Two electrons in a tilted box, in one dimension

Two electrons (ħ = m = 1) move in the continuum between hard walls at x = ±5, in the potential v(x) = 0.1x. They have the softened Coulomb repulsion w(r) = 2/√(r² + 0.25). E is the lowest singlet, and E′ the lowest triplet.

Bounds, including those on w, one-electron levels and Onsager's cost, are rounded outwards (lower ones down, upper ones up). Gaps come from the printed numbers.

The lowest one-electron levels are:
orbital | free wavenumber | energy to first order in v | certified at least
1 | (1/10)π | 0.049 + 0 | −0.101
2 | (1/5)π | 0.197 + 0 | 0.200
3 | (3/10)π | 0.444 + 0 | 0.475
4 | (2/5)π | 0.790 + 0 | 0.813
Dropping w gives E ≥ −2 × 0.101 = −0.202, and w ≥ w(10) ≥ 0.199 raises that to −0.003.

Onsager: w is positive definite, so the two electrons with countercharges 0.5 and 0.4 at −3 and 1.75 have energy ≥ 0, self-terms included. In place of their repulsion, v gains 0.5w(|x + 3|) + 0.4w(|x − 1.75|), at a cost of ½(2 + 0.5² + 0.4²)w(0) + 0.2w(4.75) ≤ 4.904. The new levels give E ≥ 2 × 0.958 − 4.904 = −2.988, worse than dropping w.

A preliminary trial state gives E ≤ 0.69. Bazley's inequality w ≥ P[P(w + c)⁻¹P]⁻¹P − c holds for any projection P and shift c > 0. If P keeps the orbital products with energy under the cutoff 0.69 + c, all others stay at or above 0.69, and a finite matrix gives the bound. For the orbitals (1,1) alone, ⟨w⟩ ≈ 1.925 would become 1/0.4497 − 0.7 ≈ 1.524 at c = 0.7. The cutoff 1.39 keeps ten singlets and gives 0.682. The final trial state's main configurations in the first eight orbitals have these uncertified weights.
orbitals | energy | in that matrix's lowest state | in the final trial state
(1,2) | −0.101 + 0.200 = 0.099 | 0.3564 | 0.3565
(1,3) | −0.101 + 0.475 = 0.374 | 0.3484 | 0.3481
(1,1) | −2 × 0.101 = −0.202 | 0.1456 | 0.1454
(2,2) | 2 × 0.200 = 0.400 | 0.1405 | 0.1405
(1,4) | −0.101 + 0.813 = 0.712 | 0.0042 | 0.0043
(3,3) | 2 × 0.475 = 0.950 | 0.0022 | 0.0023
(2,4) | 0.200 + 0.813 = 1.013 | 0.0020 | 0.0020
all others | – | 0.0007 | 0.0009

Rayleigh–Ritz gives upper bounds, and gaps are relative to w's effect, 0.884.
c | cutoff | states | lower | upper | gap | time
0.7 | 1.39 | 10 | 0.68217 | 0.68262 | 0.051% | 20 ms
3 | 3.69 | 29 | 0.682231 | 0.682242 | 0.0012% | 20 ms
10 | 10.69 | 82 | 0.6822346 | 0.6822364 | 0.00020% | 30 ms
At the fixed cutoff 3.69, c = 0.15 gives 0.6822121, c = 1.5 gives 0.6822265, c = 3 gives 0.6822311 and c = 3.3 gives only the omitted states' 3.69 − 3.3 = 0.39. Altogether 0.6822346 ≤ E ≤ 0.6822364.

The same method encloses the other state.
state | bound without w | main orbitals and weight | lower | upper | minus E
lowest triplet | 0.099 | (1,2), 69% | 0.6842958 | 0.6843009 | [0.0020594, 0.0020663]

Other repulsions give:
w | E | E′ − E
0.2/√(r² + 0.25) | [−0.02129, −0.02128] | [0.19556, 0.19558]
0.5/√(r² + 0.25) | [0.18852, 0.18853] | [0.08770, 0.08772]
1/√(r² + 0.25) | [0.40636, 0.40637] | [0.02117, 0.02120]
3/√(r² + 0.25) | [0.90650, 0.90651] | [0.00030, 0.00032]